A ground-state bootstrap for the XXZ chain with second-neighbour Ising bonds

Each site n ∈ ℤ has a spin ½, with Pauli matrices Xₙ, Yₙ, Zₙ, and

H = Σₙ [XₙXₙ₊₁ + YₙYₙ₊₁ + 1.5 ZₙZₙ₊₁ + ZₙZₙ₊₂].

Without a trial state, bound ⟨XₙXₙ₊₁⟩ and the energy per site, e, in every translation-invariant ground state.

Bounds are rounded outwards (lower ones down, upper ones up). Widths and percentages come from the printed bounds.

A ground state is stationary and no local operator A can lower its energy, so ⟨[H, A]⟩ = 0 and ⟨A†[H, A]⟩ ≥ 0. Here

[H, Xₙ] = 2i(−Yₙ₋₁Zₙ + 1.5Zₙ₋₁Yₙ + 1.5YₙZₙ₊₁ − ZₙYₙ₊₁ + Zₙ₋₂Yₙ + YₙZₙ₊₂),
[H, Yₙ] = 2i(Xₙ₋₁Zₙ − 1.5Zₙ₋₁Xₙ − 1.5XₙZₙ₊₁ + ZₙXₙ₊₁ − Zₙ₋₂Xₙ − XₙZₙ₊₂),
[H, Zₙ] = 2i(−Xₙ₋₁Yₙ + Yₙ₋₁Xₙ + XₙYₙ₊₁ − YₙXₙ₊₁).

A semidefinite program over locally translation-invariant density matrices on four spins gives only ⟨XₙXₙ₊₁⟩ ≥ −1. Each line adds one equation, or the real part of one inequality, rescaled and with its strings translated to the origin. It was picked for its gain and brevity, from up to 12 violated ones tried at that step. Its value at the previous optimum and the program's new bound follow. Any last steps that gained almost nothing are left out.
- A = X₁ − 2X₂ − 2iY₁Z₂: ⟨8X₁X₂ − 24Y₁Y₂ − 35Z₁Z₂ − 8Y₁Y₃ − 24Z₁Z₃ − 4Z₁Z₄⟩ ≥ 14 (was −8.00), and now ⟨XₙXₙ₊₁⟩ ≥ −0.928.

Starting afresh from ⟨XₙXₙ₊₁⟩ ≤ 1:
- A = Z₁ − Z₂ + iY₁X₂: ⟨8X₁X₂ + 8Y₁Y₂ − Z₁Z₂ + 2X₁X₃ + 2Y₁Y₃ + 4Z₁Z₃⟩ ≤ −4 (was 10.00), and now ⟨XₙXₙ₊₁⟩ ≤ 0.309.
- A = Y₁ + iX₁Z₂ − iZ₁X₂: ⟨9X₁X₂ − Y₁Y₂ + 13Z₁Z₂ + 2X₁X₃ − 4Y₁Y₃ + 9Z₁Z₃ + 2Z₁Z₄⟩ ≤ −5 (was 1.43), and now ⟨XₙXₙ₊₁⟩ ≤ 0.213.
- A = 2Z₁ − iX₁Y₂ + iY₁X₂: ⟨7X₁X₂ + 7Y₁Y₂ − 3Z₁Z₂ + 2X₁X₃ + 2Y₁Y₃ + Z₁Z₃ − 2Z₁Z₄⟩ ≤ −4 (was −1.50), and now ⟨XₙXₙ₊₁⟩ ≤ 0.106.
- A = X₁X₂ + Y₁Y₂ + 2Z₁Z₂: ⟨5X₁X₂ + 5Y₁Y₂ + Z₁Z₂ − 4X₁X₃ − 4Y₁Y₃ + Z₁Z₃ − 2Z₁Z₄⟩ ≤ 0 (was 4.11), and now ⟨XₙXₙ₊₁⟩ ≤ 0.094.

Starting afresh from e ≤ 2.501:
- A = Y₁ + 2iX₁Z₂: ⟨10X₁X₂ + 4Y₁Y₂ + 19Z₁Z₂ + 16Z₁Z₃ + 4Z₁Z₄⟩ ≤ −6 (was 39.00), and now e ≤ 0.324.
- A = 2Z₁ − iX₁Y₂ + iY₁X₂: ⟨7X₁X₂ + 7Y₁Y₂ − 3Z₁Z₂ + 2X₁X₃ + 2Y₁Y₃ + Z₁Z₃ − 2Z₁Z₄⟩ ≤ −4 (was 11.42), and now e ≤ −0.251.
- A = X₁ − iY₁Z₂ + iZ₁Y₂: ⟨X₁X₂ − 9Y₁Y₂ − 13Z₁Z₂ + 4X₁X₃ − 2Y₁Y₃ − 9Z₁Z₃ − 2Z₁Z₄⟩ ≥ 5 (was 0.08), and now e ≤ −0.511.

The state may be averaged over complex conjugation and over the Pauli strings that commute with H, which settles many equations. With the remaining ones that fit the window (for single strings A within it), and the inequalities of all A on k adjacent spins, the bounds are as follows. Widths are those of e, relative to the estimate |e| ≈ 1.93756 from the trial state below.

spins | k | equations | ⟨XₙXₙ₊₁⟩ | e | width / |e| | time
3 | 1 | 0 | −1 to 0.497 | −2.187 to 0.001 | 113% | 0.04 s
4 | 2 | 0 | −0.921 to −0.004 | −2.187 to −0.959 | 63% | 0.1 s
5 | 3 | 6 | −0.698 to −0.312 | −2.036 to −1.390 | 33% | 0.2 s
6 | 4 | 24 | −0.666 to −0.481 | −2.036 to −1.668 | 19% | 5 s

A matrix-product state of bond dimension 32 has ⟨XₙXₙ₊₁⟩ = −0.6170 and proves e ≤ −1.93756. On six spins:

conditions | ⟨XₙXₙ₊₁⟩
equations only | −0.755 to 0.925
equations, k = 1 | −0.755 to 0.316
equations, k = 2 | −0.725 to −0.097
equations, k = 3 | −0.687 to −0.398
equations, k = 4 | −0.666 to −0.481
e ≤ −1.93756 only | −0.807 to −0.475
equations, k = 4, e ≤ −1.93756 | −0.666 to −0.573

The interval from commutators, of width 0.185, is 1.8 times narrower than the one from the trial energy, of width 0.332. On six spins positivity alone gives e ≥ −2.036, and commutators add nothing to these digits. Without a trial state, the best bounds are −0.666 ≤ ⟨XₙXₙ₊₁⟩ ≤ −0.481 and −2.036 ≤ e ≤ −1.668. They come from the first table's row for six spins. The programs' certificates are not printed.